Energy bounds for the spin-½ Heisenberg–Ising chain with random bonds

An infinite chain has spins Sₙ of length ½ (ħ = 1). A bond of type A adds 0.25 Sₙ·Sₙ₊₁ to H, and one of type B adds SᶻₙSᶻₙ₊₁. Each bond is independently A with probability 1/2. Bound the ground-state energy per site, e.

Bounds are rounded outwards (lower ones down, upper ones up). Gaps come from the printed bounds.

Share each term equally among the windows of three spins that hold it. H is the sum of the windows' operators, so e is at least the mean of their lowest levels.

bonds | frequency | operator | lowest level
AA | 1/4 | 0.125 S₁·S₂ + 0.125 S₂·S₃ | −0.125
AB | 1/4 | 0.125 S₁·S₂ + 0.5 Sᶻ₂Sᶻ₃ | −(1 + 2√5)/32 ≈ −0.1710
BA | 1/4 | 0.5 Sᶻ₁Sᶻ₂ + 0.125 S₂·S₃ | −(1 + 2√5)/32 ≈ −0.1710
BB | 1/4 | 0.5 Sᶻ₁Sᶻ₂ + 0.5 Sᶻ₂Sᶻ₃ | −0.25

So e ≥ −0.1793.

On four spins equal shares give −0.1805. Shares may depend on the word, if they still add up along the chain. These optimized and rounded ones do better:

bonds | frequency | operator | lowest level
AAA | 1/8 | 0.06 S₁·S₂ + 0.12 S₂·S₃ + 0.07 S₃·S₄ | −0.1251
AAB | 1/8 | 0.06 S₁·S₂ + 0.12 S₂·S₃ + 0.34 Sᶻ₃Sᶻ₄ | −0.1563
ABA | 1/8 | 0.06 S₁·S₂ + 0.32 Sᶻ₂Sᶻ₃ + 0.05 S₃·S₄ | −0.1246
ABB | 1/8 | 0.06 S₁·S₂ + 0.66 Sᶻ₂Sᶻ₃ | −(3 + 15√5)/200 ≈ −0.1827
BAA | 1/8 | 0.34 Sᶻ₁Sᶻ₂ + 0.14 S₂·S₃ + 0.07 S₃·S₄ | −0.1701
BAB | 1/8 | 0.34 Sᶻ₁Sᶻ₂ + 0.14 S₂·S₃ + 0.34 Sᶻ₃Sᶻ₄ | −(7 + 26√2)/200 ≈ −0.2188
BBA | 1/8 | 0.66 Sᶻ₂Sᶻ₃ + 0.05 S₃·S₄ | −0.1794
BBB | 1/8 | Sᶻ₂Sᶻ₃ | −0.25

So e ≥ −0.1759.

From above, cut the chain into blocks in symmetrized ground states, so that cut bonds average to zero. For example, open blocks have ground energies −0.188 for A, −0.250 for B, −0.404 for AAA, −0.468 for AAB, −0.479 for ABA, −0.592 for ABB, −0.578 for BAB and −0.750 for BBB. Cuts chosen from left to right, each after seeing the bonds of the longest allowed block and the next bond, give e ≤ −0.109 for blocks of up to 2 spins, −0.143 for 4, −0.154 for 6, −0.159 for 8 and −0.1617 for 10.

In the optimized lower bounds below, each window may pass to the next any operator on their common spins, which can beat the shares printed above. A gap is the distance to −0.1617, as a fraction of |e| ≈ 0.1617.

spins | words | equal shares | gap | optimized | gap | time
3 | 4 | −0.1793 | 11% | −0.1793 | 11% | 0.1 s
4 | 8 | −0.1805 | 12% | −0.175 | 8.2% | 0.6 s
5 | 16 | −0.1756 | 8.6% | −0.1715 | 6.1% | 2 s
6 | 32 | −0.1753 | 8.4% | −0.1708 | 5.6% | 14 s

Hence −0.1708 ≤ e ≤ −0.1617. The lower bound comes from the optimized windows of six spins in this table, by a separate certificate that is not printed. As an uncertified estimate, a matrix-product state on a typical sample of 1500 bonds has −0.170 per site.